Thermal magnetization of the spin-½ transverse-field Ising antiferromagnet on the quartz net with two types of bond at T = 3

The infinite quartz net has sites A, B and C in each cell (x,y,z). With a bare letter meaning cell 0, the bonds of type 1 are the translates of A–B(−1,0,0), A–C(−1,0,−1) and B–C; those of type 2 are the translates of A–B, A–C(0,−1,−1) and B–C(0,−1,0). Each site has Pauli matrices X, Y, Z, and H is the sum of XᵢXⱼ over bonds of type 1, (1/4) XᵢXⱼ over bonds of type 2 and −4 Zᵢ over sites. Bound ⟨Z₁⟩, where spin 1 is on A, in any equilibrium state at temperature T = 3 that has all of H's symmetries.

Bounds are rounded outwards (lower ones down, upper ones up), unless marked "about". Gaps come from the printed numbers.

In equilibrium no local operator a can lower the free energy, which gives the energy–entropy balance ⟨a†[H,a]⟩/T ≥ ⟨a†a⟩ ln(⟨a†a⟩/⟨aa†⟩). The right side is convex, and so at least its tangent (1 + t)⟨a†a⟩ − c⟨aa†⟩ whenever c ≥ eᵗ.

Number the nearby sites 2 = B(−1,0,0), 3 = C(−1,0,−1), 4 = B, 5 = C(0,−1,−1), 6 = C(−1,0,0), 7 = A(−1,0,0), 8 = C(−1,−1,0). Then [H, X₁] = −8iY₁ and [H, Z₁] = −2iY₁X₂ − 2iY₁X₃ − (1/2)iY₁X₄ − (1/2)iY₁X₅, and so on. Symmetry, with complex conjugation, reduces the averages needed below to m₁ = ⟨Z₁⟩, m₂ = ⟨X₁X₂⟩, m₃ = ⟨Y₁Y₂⟩, m₄ = ⟨Z₁Z₂⟩, m₅ = ⟨X₁X₄⟩, m₆ = ⟨Z₁X₂X₃⟩, m₇ = ⟨Z₁X₂X₄⟩ and m₈ = ⟨Z₁X₂X₅⟩. Each inequality is scaled to whole numbers.

For a lower bound:
a = X₂ + iY₂ − X₁ − iY₁ has ⟨a†a⟩ = 4 − 4m₁ − 2m₂ − 2m₃, ⟨aa†⟩ = 4 + 4m₁ − 2m₂ − 2m₃ and ⟨a†[H,a]⟩ = −32 + 36m₁ + 8m₂ + 16m₃ − 4m₄ − 2m₅ + 4m₆ + m₇ + m₈, and with t = −1, c = 3/8 gives −110 + 162m₁ + 23m₂ + 55m₃ − 16m₄ − 8m₅ + 16m₆ + 4m₇ + 4m₈ ≥ 0.
a = X₂ + iY₂ + Z₁X₂ + iZ₁Y₂ has ⟨a†a⟩ = 4 − 4m₄, ⟨aa†⟩ = 4 + 8m₁ + 4m₄ and ⟨a†[H,a]⟩ = −32 − 12m₂ − 4m₃ + 32m₄ − 4m₅, and with t = −1, c = 3/8 gives −55 + 18m₁ − 24m₂ − 8m₃ + 73m₄ − 8m₅ ≥ 0.
a = X₂ + iY₂ + X₁ + iY₁ has ⟨a†a⟩ = 4 − 4m₁ + 2m₂ + 2m₃, ⟨aa†⟩ = 4 + 4m₁ + 2m₂ + 2m₃ and ⟨a†[H,a]⟩ = −32 + 28m₁ − 24m₂ − 16m₃ + 4m₄ − 2m₅ − 4m₆ − m₇ − m₈, and with t = −2, c = 1/7 gives −128 + 124m₁ − 120m₂ − 64m₃ + 28m₄ − 14m₅ − 28m₆ − 7m₇ − 7m₈ ≥ 0.
Stationarity, ⟨[H, X₁Y₂]⟩ = 0, gives 4m₁ + 16m₂ − 16m₃ + 4m₆ + m₇ + m₈ = 0.
Added with weights 12, 1, 5, 21, these make −2015 + 2666m₁ − 12m₂ − 4m₃ + 21m₄ − 174m₅ + 136m₆ + 34m₇ + 34m₈ ≥ 0. As no m exceeds 1 in size, m₁ ≥ 800/1333, about 0.600.

For an upper bound:
a = X₂ − iY₂ has ⟨a†a⟩ = 2 + 2m₁, ⟨aa†⟩ = 2 − 2m₁ and ⟨a†[H,a]⟩ = 16 + 16m₁ − 4m₂ − m₅, and with t = 2, c = 15/2 gives 43 − 47m₁ − 4m₂ − m₅ ≥ 0.
The positive operator (1 + X₁X₃)(1 + Y₁Y₃) gives 1 + m₂ + m₃ − m₄ ≥ 0.
The positive operator (1 − Z₃)(1 − Z₁) gives 1 − 2m₁ + m₄ ≥ 0.
Stationarity, ⟨[H, X₁Y₂]⟩ = 0, gives 4m₁ + 16m₂ − 16m₃ + 4m₆ + m₇ + m₈ = 0.
Added with weights 8, 15, 15, 1, these make 374 − 402m₁ − m₂ − m₃ − 8m₅ + 4m₆ + m₇ + m₈ ≥ 0. As no m exceeds 1 in size, m₁ ≤ 65/67, about 0.970.

Imposing this for every a on k connected sites, at 12 equally spaced t up to ±2.75, with stationarity and positive density matrices on k + 1 sites, is a semidefinite program. Gaps are relative to the last interval's midpoint, 0.836.
k | shapes of k sites | unknown averages | m₁ ≥ | m₁ ≤ | gap | time
1 | 1 | 7 | 0.566 | 0.893 | 39% | 0.08 s
2 | 2 | 43 | 0.775 | 0.870 | 11% | 0.3 s
3 | 4 | 471 | 0.809 | 0.862 | 6.3% | 8 s

At k = 3, the range is [−0.986, 0.986] without the balance inequalities, [0.808, 0.986] with only the negative t, [0.525, 0.862] with only the positive t, and [0.799, 0.876] with four t up to ±2.25. Leaving out stationarity gives [0.782, 0.867]. At other temperatures, with the t spaced to suit, it is [0.315, 0.324] at T = 12, [0.559, 0.585] at T = 6, [0.929, 0.977] at T = 3/2 and [0.965, 0.986] at T = 3/4.